Model of an ion on its first red and second blue sidebands: third level of a sector

A doublet (σz = ±1, σ₊ = σ₋† = |↑⟩⟨↓|) couples to an untruncated oscillator a. In units of a's quantum,
H = a†a + σz + 1.5(aσ₊ + a†σ₋) + 0.3(a†²σ₊ + a²σ₋).
Enclose the third-lowest eigenvalue E among the states that H connects to |0,↓⟩ (no quanta).

Bounds are rounded outwards (lower ones down, upper ones up). Gaps come from the printed numbers.

aσ₊ annihilates |0,↓⟩, and a†²σ₊ and a†σ₋ alternately generate |0,↓⟩, |2,↑⟩, |3,↓⟩, |5,↑⟩, |6,↓⟩, …. In this chain d(n) = ⟨n|H|n⟩ and β(n) = ⟨n−1|H|n⟩², counting sites from 0.
|3j,↓⟩: d(2j) = 3j − 1, β(2j) = 2.25(3j).
|3j+2,↑⟩: d(2j+1) = (3j+2) + 1 = 3j + 3, β(2j+1) = 0.09(3j+2)(3j+1).
Thus d = −1, 3, 2, 6, 5, 9, 8, 12, … and β = 0, 0.18, 6.75, 1.8, 13.5, 5.04, 20.25, 9.9, ….

For any weight q > 0, a link can lower the energy by at most qψ(n)² + (β/q)ψ(n−1)², by a completed square. So H ≥ diag R, with R(n) = d(n) − q(n) − β(n+1)/q(n+1) and q(0) = 0. For the tail, q(2j) = 0.5(3j) and q(2j+1) = 0.5(3j+2) give
R(2j) = 3j − 1 − 0.5(3j) − 0.18(3j+1) = 0.96j − 1.18,
R(2j+1) = 3j + 3 − 0.5(3j+2) − 4.5 = 1.5j − 2.5.
Beyond site 11, R(n) ≥ R(12) = 4.58 ≥ x = 1.239, so there the pivots of H − x, eliminated inwards by p(n) = d(n) − x − β(n+1)/p(n+1), are at least q(n). From q(12) = 9, rounding down:
p(11): 16.761 − 40.5/9 → 12.261
p(10): 12.761 − 24.48/12.261 → 10.764
p(9): 13.761 − 33.75/10.764 → 10.625
p(8): 9.761 − 16.38/10.625 → 8.219
p(7): 10.761 − 27/8.219 → 7.475
p(6): 6.761 − 9.9/7.475 → 5.436
p(5): 7.761 − 20.25/5.436 → 4.035
p(4): 3.761 − 5.04/4.035 → 2.511
p(3): 4.761 − 13.5/2.511 → −0.616
p(2): 0.761 + 1.8/0.616 → 3.683
p(1): 1.761 − 6.75/3.683 → −0.072
p(0): −2.239 + 0.18/0.072 → 0.261
With two negative pivots, Sylvester's law of inertia allows at most two levels below x, so E ≥ 1.239.

Cutting the chain after site 11 can only raise each level (Ritz). At x = 1.241, rounding up:
p(11): 16.759 → 16.759
p(10): 12.759 − 24.48/16.759 → 11.299
p(9): 13.759 − 33.75/11.299 → 10.773
p(8): 9.759 − 16.38/10.773 → 8.239
p(7): 10.759 − 27/8.239 → 7.482
p(6): 6.759 − 9.9/7.482 → 5.436
p(5): 7.759 − 20.25/5.436 → 4.034
p(4): 3.759 − 5.04/4.034 → 2.51
p(3): 4.759 − 13.5/2.51 → −0.619
p(2): 0.759 + 1.8/0.619 → 3.667
p(1): 1.759 − 6.75/3.667 → −0.081
p(0): −2.241 + 0.18/0.081 → −0.018
Three are negative, so E < 1.241.

Likewise, with more digits and enough sites to converge, for levels 1 to 4:
level | uncoupled | lower | upper
1 | −1 | −1.1104 | −1.1103
2 | 2 | −0.3699 | −0.3698
3 | 3 | 1.2404 | 1.2405
4 | 5 | 3.0903 | 3.0904
Levels 1 and 2 stay at least 0.740 apart.

Levels 2 to 4 have the mean spacing D ≈ 1.73. Each row is a separate certificate, whose pivots keep more digits than the worked ones.
last site kept | lower (pivots) | upper (chain cut there) | gap/D | time
2 | −1.00 (tail) | 5.17 | 3.6 | 4 ms
4 | 0.50 (tail) | 1.93 | 0.83 | 20 ms
6 | 1.19 | 1.34 | 0.087 | 4 ms
9 | 1.2389 | 1.2426 | 0.0021 | 4 ms
12 | 1.240486 | 1.240511 | 1.4e-5 | 5 ms
15 | 1.240498002 | 1.240498076 | 4.3e-8 | 4 ms
(tail): set by the least R further out.

The uncertified eigenvector's largest weights are 43% on |6,↓⟩, 20% on |5,↑⟩ and 13% on |8,↑⟩, with ⟨a†a⟩ ≈ 5.98 and ⟨σz⟩ ≈ −0.136.